Hydrogen in a lens-shaped cavity and an electric field

Hard paraboloids keep an electron to r + z < 4 and r − z < 8, with H = −½∇² − 1/r + 0.05z, in atomic units. Enclose E, the lowest level with L_z = 2, in the 3D continuum.

Bounds are rounded outwards (lower ones down, upper ones up), as are the least and greatest ratios before they are added. Gaps come from the printed numbers.

The cavity runs from z = −4 to 2, so the free atom gives E ≥ −1/18 − 0.2.

With ξ = r + z, η = r − z and ψ = (x + iy)² f(ξ)g(η), r(H − ε)ψ/ψ = α(ξ) + β(η) − 1, where
  αf = −ξf″ − 3f′ + (0.0125ξ² − ½εξ)f,
  βg = −ηg″ − 3g′ + (−0.0125η² − ½εη)g.
For positive f and g that vanish at the wall, min α + min β ≥ 1 proves E ≥ ε, and max α + max β ≤ 1 proves E ≤ ε, since (H − ε)ψ/ψ then has one sign (Barta). Put ξ = 4t in f and η = 8t in g, with derivatives in t from now on. When a quotient's numerator and denominator are expanded in t^j(1 − t)^(n − j), it is a weighted mean of the ratios of their coefficients.

At ε = 0.44:
  αf = −0.25t f″ − 0.75f′ − (0.88t − 0.2t²)f, and a finite α needs f″(1) = −3f′(1),
  f = (1 − t)(6 − 5t + t²) = 6 − 11t + 6t² − t³,
  α = (8.25 − 9.03t + 5.6t² − 1.88t³ + 0.2t⁴)/(6 − 5t + t²),
  with ratios 8.25/6 ≈ 1.375, 23.97/19 ≈ 1.262, 28.01/22 ≈ 1.273, 15.23/11 ≈ 1.385, 3.14/2 ≈ 1.570.
  βg = −0.125t g″ − 0.375g′ − (1.76t + 0.8t²)g, and a finite β needs g″(1) = −3g′(1),
  g = (1 − t)(5 + 8t − t² − 6t³ − 3t⁴ + 3t⁵) = 5 + 3t − 9t² − 5t³ + 3t⁴ + 6t⁵ − 3t⁶,
  β = (−1.125 − 0.925t − 0.83t² + 3.61t³ − 6.64t⁴ + 10.08t⁵ − 2.88t⁶ − 2.4t⁷)/(5 + 8t − t² − 6t³ − 3t⁴ + 3t⁵),
  with ratios −1.125/5 ≈ −0.225, −8.8/43 ≈ −0.205, −30.005/152 ≈ −0.197, −53.79/284 ≈ −0.189, −58.375/298 ≈ −0.196, −33.98/173 ≈ −0.196, −5.775/51 ≈ −0.113, −1.11/6 ≈ −0.185.
Since 1.26 − 0.23 > 1, E ≥ 0.44.

At ε = 0.5:
  αf = −0.25t f″ − 0.75f′ − (t − 0.2t²)f,
  f = (1 − t)(47 − 33t − 5t² + 9t³ − 2t⁴) = 47 − 80t + 28t² + 14t³ − 11t⁴ + 2t⁵,
  α = (60 − 43t − 6.1t² + 15.9t³ − 10t⁴ + 3.8t⁵ − 0.4t⁶)/(47 − 33t − 5t² + 9t³ − 2t⁴),
  with ratios 60/47 ≈ 1.2766, 317/249 ≈ 1.2731, 678.9/535 ≈ 1.2690, 761.5/599 ≈ 1.2713, 471.1/370 ≈ 1.2732, 152.1/120 ≈ 1.2675, 20.2/16 ≈ 1.2625.
  βg = −0.125t g″ − 0.375g′ − (2t + 0.8t²)g,
  g = (1 − t)(3 + 6t − t² − 4t³ − 2t⁴ + 2t⁵) = 3 + 3t − 7t² − 3t³ + 2t⁴ + 4t⁵ − 2t⁶,
  β = (−1.125 − 0.125t − 2.9t² + 2.7t³ − 3.2t⁴ + 7.2t⁵ − 2.4t⁶ − 1.6t⁷)/(3 + 6t − t² − 4t³ − 2t⁴ + 2t⁵),
  with ratios −1.125/3 ≈ −0.3750, −8/27 ≈ −0.2963, −27.275/98 ≈ −0.2783, −53.05/186 ≈ −0.2852, −63.275/197 ≈ −0.3212, −40.7/115 ≈ −0.3539, −9.925/34 ≈ −0.2919, −1.45/4 ≈ −0.3625.
Since 1.277 − 0.278 < 1, E ≤ 0.5.

Polynomials fitted to flatten α and β do better, and are checked exactly. Numerical solutions guide the fits and each ε. The ranges are taken at ε ≈ E, and gaps are relative to the rise 0.542 above the free level. Degree 2 gave no enclosure.
degree | range of α | range of β | lower | upper | relative gap | seconds
3 | 0.15 | 0.33 | 0.44 | 0.64 | 0.37 | 0.1
4 | 0.045 | 0.25 | 0.43 | 0.55 | 0.22 | 0.1
6 | 3.7e-4 | 0.0094 | 0.4847 | 0.4882 | 0.0065 | 0.08
8 | 8.3e-7 | 9.1e-5 | 0.486405 | 0.486438 | 6.1e-5 | 0.09
11 | 3.7e-10 | 4.8e-7 | 0.48642082 | 0.48642100 | 3.3e-7 | 0.2
15 | 1.1e-14 | 2.6e-11 | 0.486420908117 | 0.486420908129 | 2.2e-11 | 0.3
α and β approach the separation constants 1.283 and −0.283 (uncertified).

Varying the coefficient of z:
coefficient of z | lower | upper
−0.05 | 0.612749 | 0.612750
0 | 0.551641 | 0.551642
0.05 | 0.486420 | 0.486421
0.1 | 0.417276 | 0.417277
E is concave in that coefficient, so at 0.05 the chords give −1.383 ≤ ⟨z⟩ ≤ −1.304.